Two atoms in a one-dimensional trap with a point barrier

Atoms A and B of masses 3 and 2 move on a continuous line, each in a harmonic trap with ħ = ω = 1, at whose centre sits a fixed point barrier C. Pairs repel by gδ(x − x′), with g(AB) = 10, g(AC) = 2 and g(BC) = 1. E is the lowest level of even parity.

Bounds are rounded outwards (lower ones down, upper ones up). Gaps come from the printed numbers.

In mass-scaled coordinates this is a plane oscillator, where a pair of reduced mass μ makes a δ line of strength γ = g√μ: 10√(6/5) = 10.954 for AB, 2√3 = 3.4641 for AC and 1√2 = 1.4142 for BC. Each ordering fills a wedge of angle φ, with cos²φ = (6/5) × 3/3² = 2/5 (50.768°) for BAC, cos²φ = (6/5) × 2/2² = 3/5 (39.232°) for ABC and φ = 90° for ACB. Free levels are 1, 3, 3, 3, 5, 5, 5, 5, …, and hard cores on all three pairs give 1 + 180°/90.000° in ACB, so 1 ≤ E ≤ 3.

In the free state with (0, 0) quanta along and across AB, √π V = 10.954 + 3.4641 + 1.4142 ≈ 15.832, so first order estimates 1 + 15.832/√π = 9.932, beyond even the hard-core value.

Weinstein weakens each line by letting it act on only n Hermite modes. With G their free resolvent, each negative eigenvalue of 1/γ + G(ε) is a level lifted above ε. Take ε = 2.29 and the mode exp(−x²/2), which leaves 1.79 for the motion across. On one line G = Γ(−0.645)/2Γ(−0.145) = 0.2546. Between lines √π G = Σⱼ C(2j, j) 4⁻ʲ cos²ʲφ/(2j + 1 − ε):
AB and AC: −1/1.29 + (1/5)/0.71 + (3/50)/2.71 + (1/50)/4.71 + (7/1000)/6.71 + …, so the whole series gives G = −0.2627
AB and BC: −1/1.29 + (3/10)/0.71 + (27/200)/2.71 + (27/400)/4.71 + (567/16000)/6.71 + …, so G = −0.1575
AC and BC: −1/1.29, so G = −0.4374.
On AB, AC and BC, 1/γ + G = [[0.0913 + 0.2546, −0.2627, −0.1575], [−0.2627, 0.2887 + 0.2546, −0.4374], [−0.1575, −0.4374, 0.7071 + 0.2546]], with eigenvalues −0.0020, 0.615 and 1.24. Of one free level under 2.29, none can stay, so E ≥ 2.29. At 2.34, [[0.395, −0.234, −0.122], [−0.234, 0.592, −0.421], [−0.122, −0.421, 1.010]] lifts zero of one, too few.

Rayleigh–Ritz with polynomials in each wedge's polar coordinates gives upper bounds. Gaps are relative to the shift from 1, about 1.58.
n | trial functions | lower | upper | gap | time
1 | 7 | 2.29 | 2.70 | 26% | 0.13 s
2 | 19 | 2.558 | 2.588 | 1.9% | 0.16 s
4 | 61 | 2.5792 | 2.5837 | 0.28% | 0.18 s
8 | 127 | 2.5824 | 2.5836 | 0.076% | 0.28 s
16 | 271 | 2.58324 | 2.58357 | 0.021% | 0.55 s
32 | 433 | 2.58346 | 2.58357 | 0.0070% | 1.4 s
So 2.58346 ≤ E ≤ 2.58357. Eight modes give 2.208 without AB (whose trial ⟨V⟩ is 0.023), 2.085 without AC (whose trial ⟨V⟩ is 0.119) and 2.254 without BC (whose trial ⟨V⟩ is 0.159).

The same methods enclose the other low levels of this symmetry.
level | free | bounds (lower at n = 8) | all cores hard
second | 3 | [4.045275, 4.045292] | 1 + 180°/50.768° ≈ 4.546 in BAC
third | 3 | [4.23391, 4.23416] | 3 + 180°/90.000° ≈ 5.000 in ACB
fourth | 3 | [4.5288, 4.5321] | 1 + 360°/90.000° ≈ 5.000 in ACB
fifth | 5 | [5.128299, 5.128311] | 1 + 180°/39.232° ≈ 5.588 in ABC
sixth | 5 | [5.977318, 5.977381] | 3 + 180°/50.768° ≈ 6.546 in BAC

Scaling all couplings:
g(AB), g(AC), g(BC) | lower at n = 16 | upper
1, 0.2, 0.1 | 1.626121 | 1.626177
5, 1, 0.5 | 2.34254 | 2.34285
20, 4, 2 | 2.75848 | 2.75876
100, 20, 10 | 2.94526 | 2.94544